Josephson array at offset charge 1/4 on the sodalite net: moment bootstrap

On the infinite sodalite net (the corners and edges of space-filling truncated octahedra), each site has a phase θ and an integer charge n = −i∂/∂θ. A site has 4 neighbours. With ν = n − 1/4 and θ_ij = θ_i − θ_j,
H = ½ Σ ν_i² − (1/3) Σ_⟨ij⟩ cos θ_ij.
Bound the ground-state energy per site, e.

Bounds and proved ranges are rounded outwards (lower ends down, upper ends up). Gaps come from the rounded bounds.

A first lower bound is an uncertainty relation. Let C + iS = (1/3) Σ_j exp i(θ − θ_j) around a site, so that C² + S² ≤ 16/9. For A = ν − i(1/2)S, A†A ≥ 0 reads ν² ≥ ½C − ¼S². A site's energy is at least ½ν² − ½C ≥ (1/8)C² − ¼C − 2/9, so e ≥ −25/72. Using instead ν² ≥ 1/16 and C ≤ 4/3 gives −61/96.

Trial states give the upper bounds −0.1575 from a mean-field product with ⟨n⟩ = 0.24 and |⟨exp iθ⟩| = 0.74; −0.1657 from a product of clusters of 4 sites.

The bootstrap works with the moments of a large periodic lattice's ground state, which stays a ground state when averaged over the space group, complex conjugation and the global phase. Let 1 be a neighbour of site 0, with a prime for another such neighbour, and average over the choices. Products are Weyl-ordered. Then
e = ½⟨ν²⟩ − (2/3)⟨cos(θ₀ − θ₁)⟩.
Minimizing this under constraints that the ground state obeys gives a lower bound. For any operators O, the matrix ⟨O†O′⟩ is positive (positivity), and ⟨[H, O]⟩ = 0 (stationarity). As no O can lower the energy, the matrix G(O, O′) = ½⟨O†[H, O′] + O′†[H, O]⟩ is positive too (stability). For example,
⟨[H, ν₀ exp i(θ₀ − θ₁)]⟩ = −1/6 − ½⟨cos(θ₁ − θ₁′)⟩ − ⟨ν₀ν₁ cos(θ₀ − θ₁)⟩ + ⟨ν₀² cos(θ₀ − θ₁)⟩ + (1/6)⟨cos(2θ₀ − 2θ₁)⟩ + ½⟨cos(2θ₀ − θ₁ − θ₁′)⟩ = 0
G(exp(iθ), exp(iθ)) = 1/2 + ⟨ν⟩
G(exp(−iθ), exp(−iθ)) = 1/2 − ⟨ν⟩
G(exp i(θ₀ − θ₁), exp i(θ₀ − θ₁)) = 1

The first rung is positivity for the operators 1, ν₀, and ν_j and exp ±iθ_0j for the 4 neighbours j of site 0. Later rungs add stationarity and stability, which grow with the moments in use, and these groups of operators (not counting any that the first rung has):
phases (15 operators): exp iθ within two steps
far (34 operators): ν and exp iθ_ij on bonds with an end within one step
two-step (32 operators): exp iθ_ik for two-step paths ijk that contain site 0
doubles (44 operators): exp 2iθ_ij on bonds at site 0, and exp ±i(θ_ji + θ_jk) for paths ijk that contain site 0
kicks (52 operators): exp iθ_i times 1, ν_i, ν_j or exp iθ_ij, and adjoints, on the same bonds
currents (16 operators): ν_i exp ±iθ_ij there
integers: ⟨O†N(N − 1)O′⟩ is positive for phase factors O, as N = n₀ or n₀ + n_j is a whole number
Each dual certificate is checked in interval arithmetic. Its residual is controlled by a priori bounds from ⟨ν²⟩ ≤ 1.4, which holds because e is at most the energy of n = 0.

Each row keeps the earlier constraints. Where there was a choice, the first column shows the gap that each candidate would leave, and the best was taken. Gaps to −0.1657 are relative to the best trial state's gain over the state n = 0, which is 1/32 + 0.1657 ≈ 0.1970.
gap if added | added | moments | largest matrix | e ≥ | gap | seconds (other candidates excluded)
– | first rung | 14 | 14 | −0.2885 | 62% | 0.02
phases 62%, far 55%, two-step 47%, doubles 39%, kicks 33%, currents 33%, integers 62%, stationarity 62%, stability 62% | kicks | 48 | 26 | −0.2304 | 33% | 0.04
phases 33%, far 30%, two-step 31%, doubles 33%, currents 33%, integers 33%, stationarity 32%, stability 33% | far | 92 | 48 | −0.2256 | 30% | 0.1
phases 30%, two-step 29%, doubles 30%, currents 26%, integers 30%, stationarity 29%, stability 30% | currents | 126 | 64 | −0.2161 | 26% | 0.2
phases 26%, two-step 23%, doubles 22%, integers 24%, stationarity 22%, stability 26% | doubles | 293 | 108 | −0.2084 | 22% | 0.6
phases 22%, two-step 19%, integers 21%, stationarity 21%, stability 22% | two-step | 442 | 140 | −0.2037 | 19% | 2
phases 19%, integers 19%, stationarity 19%, stability 19% | integers | 540 | 140 | −0.2024 | 19% | 1
phases 19%, stationarity 18%, stability 19% | stationarity | 540 | 140 | −0.2014 | 18% | 1
phases 18%, stability 18% | phases | 540 | 140 | −0.2014 | 18% | 1
– | stability | 593 | 140 | −0.2014 | 18% | 2
The last rung has 36 stationarity equations. Its gap is 24% without currents, 21% without far, 19% without two-step, 19% without integers, 19% without doubles, 19% without stationarity and still 18% without any one of kicks, phases or stability.

Some optimal moments of the first and last rungs follow. They are uncertified, and quantities at an optimum use their unrounded values. Extremizing a moment on the last rung, with the energy held below the best trial state's, proves a range for it. A dash marks a first-rung moment that isn't in e.
moment | first rung | last rung | proved range
⟨ν⟩ | – | −0.03 | −0.17 to 0.19
⟨ν²⟩ | 0.25 | 0.37 | 0.28 to 0.53
⟨cos(θ₀ − θ₁)⟩ | 0.62 | 0.58 | 0.46 to 0.65
⟨ν₀ν₁⟩ | – | −0.07 | −0.17 to 0.02
⟨cos(2θ₀ − 2θ₁)⟩ | – | 0.11 | 0.02 to 0.16
The mean charge ⟨n⟩ = ⟨ν⟩ + 1/4 is strictly between 0 and 1, which excludes a Mott insulator of integer filling. In all, −0.2014 ≤ e ≤ −0.1657. Fitted to the last rung's moments, the operator A ≈ ν₀ + 0.028 − 0.33i Σ_j sin θ_0j + 0.05i Σ_j sin 2θ_0j has ⟨A†A⟩ = 0.010 before rounding, against 0.37 for its first term alone, so its square is a nearly tight constraint.

With kicks, far, currents, doubles and two-step added, at other Josephson couplings:
factor | e ≥ | trial state's e | ⟨ν⟩
1/4 | −0.009 | 0.025 | −0.26 to 0.26
1/2 | −0.046 | −0.005 | −0.29 to 0.29
2 | −0.635 | −0.595 | −0.28 to 0.28
4 | −1.642 | −1.589 | −0.33 to 0.33